Closed-walk bounds for the Kitaev model on a three-coordinated trigonal net, K = (1, 1)

Spins 1/2, with their three Pauli matrices Γ, sit on an infinite three-coordinated trigonal net. Its 3D cell has six sites (A1 to A6), and A6(1,−1,0) is A6 shifted by (1,−1,0) cells. Each cell's nine bonds form two symmetry classes:
class 1, K₁ = 1: A1–A2, A3–A5, A4–A6 (making dimers)
class 2, K₂ = 1: A1–A3, A1–A6(1,−1,0), A2–A4, A2–A5(1,0,1), A3–A6(0,−1,0), A4–A5(0,0,1) (making chains)
A site uses a different Γ for each of its bonds in H = Σ K ΓᵢΓⱼ. Bound the ground-state energy per site, e, without assuming a flux sector.

Bounds are rounded outwards (lower ones down, upper ones up), and any percentage after “over” down. Gaps come from the printed bounds.

Kitaev's mapping turns H into free Majorana fermions with conserved bond signs uᵢⱼ = −uⱼᵢ = ±1. For the best signs, e = −⟨|ε|⟩/2, averaged over the eigenvalues ε of Mᵢⱼ = iKuᵢⱼ. Row sums show |ε| ≤ 3. The moments μₙ = ⟨εⁿ⟩ count closed walks, and odd loops cancel against their reverses. Let w₁, w₂, w₃ be the mean product of iu around these loops, from −1 (π flux) to 1:
w₁: A1–A3–A5–A4(0,0,−1)–A2(0,0,−1)–A5(1,0,0)–A3(1,0,0)–A6(1,−1,0), three octagons a cell
w₂: A1–A2–A5(1,0,1)–A4(1,0,0)–A2(1,0,0)–A1(1,0,0)–A3(1,0,0)–A5(1,0,0)–A2(0,0,−1)–A4(0,0,−1)–A5–A3, six dodecagons a cell
w₃: A1–A2–A5(1,0,1)–A3(1,0,1)–A6(1,−1,1)–A4(1,−1,1)–A2(1,−1,1)–A1(1,−1,1)–A3(1,−1,1)–A5(1,−1,1)–A4(1,−1,0)–A6(1,−1,0), one dodecagon a cell
With ΣK² = 3 at A1,
  μ₂ = 3
  μ₄ = 15
  μ₆ = 87
  μ₈ = 543 + 8w₁
  μ₁₀ = 3543 + 160w₁
  μ₁₂ = 23823 + 2112w₁ + 24w₂ + 4w₃

Cauchy–Schwarz gives e ≥ −√μ₂/2 ≥ −0.8661. An even polynomial that touches t = |ε| from above at 1 and 5/2 uses more:
  1475 + 2211t² − 272t⁴ + 16t⁶ − 3430t = (t − 1)²(2t − 5)²(59 + 28t + 4t²) ≥ 0.
Averaging gives 3430⟨|ε|⟩ ≤ 5420 for any flux. So e ≥ −271/343 > −0.7901.

For a trial sector, take u = 1 along each bond as listed, but −1 on A4–A5(0,0,1), repeated in every cell. Then w₁ = −1, w₂ = 1 and w₃ = −1, and this sector has μ₄ = 15 and μ₆ = 87. Hölder's inequality gives e ≤ −√(μ₂³/μ₄)/2 ≤ −0.6708, and polynomials under |ε| of degree 8, 12, 16, 20 and 32 give −0.7389, −0.7535, −0.7649, −0.7691 and −0.7725. An uncertified band sum is −0.7735.

Any even polynomial above |ε| on [0, 3] bounds e from below once every loop is given its worst flux. A linear program picks one of each degree, and Sturm's theorem checks it. The last two columns describe the uncertified optimum, and like the gap they use the loop relations.
degree | loop types | e ≥ | with loop relations | relative gap to −0.7725 | touches at t | w₁, w₂, w₃
2 | 0 | −0.8661 | −0.8661 | 12% | 1.7 | –
4 | 0 | −0.8204 | −0.8204 | 6.2% | 1.4, 3.0 | –
6 | 0 | −0.7899 | −0.7899 | 2.3% | 1.0, 2.4 | –
8 | 1 | −0.7857 | −0.7857 | 1.7% | 0.9, 2.3, 3.0 | −1
10 | 1 | −0.7784 | −0.7784 | 0.76% | 0.7, 1.7, 2.5 | −1
12 | 3 | −0.7783 | −0.7768 | 0.56% | 0.7, 1.6, 2.5, 3.0 | −1, 1, −1
14 | 7 | −0.7755 | −0.7753 | 0.36% | 0.6, 1.5, 2.3, 2.6 | −1, 1, −1
16 | 13 | −0.7755 | −0.7750 | 0.32% | 0.6, 1.5, 2.2, 2.6, 3.0 | −1, 1, −1
18 | 31 | −0.7755 | −0.7745 | 0.26% | 0.5, 1.3, 1.8, 2.4, 2.6 | −1, 1, −1
20 | 72 | −0.7755 | −0.7743 | 0.23% | 0.5, 1.2, 1.7, 2.4, 2.6, 3.0 | −1, 1, −1
Two loops of type 1 merge into one of type 2, whose sign is their product. That relation requires −2w₁ − w₂ ≤ 1. Without the relations, the optimum at degree 12 has w₁ = −1 and w₂ = −1, which makes the left side 3.

The best lower bound is the table's entry for degree 20 with loop relations, from a separate polynomial that isn't printed. So −0.7743 ≤ e ≤ −0.7725. At degree 20 with the loop relations, w₁ ≥ −0.56 would force e ≥ −0.7723, so over 78% of those octagons have π flux; and w₂ ≤ 0.13 would force e ≥ −0.7724, so over 56% of those dodecagons have zero flux; and w₃ ≥ 0.07 would force e ≥ −0.7724, so over 46% of those dodecagons have π flux. The 0.0018 between the bounds is too wide for this energy argument to fix the sign of w₃ with 0.0002 to spare.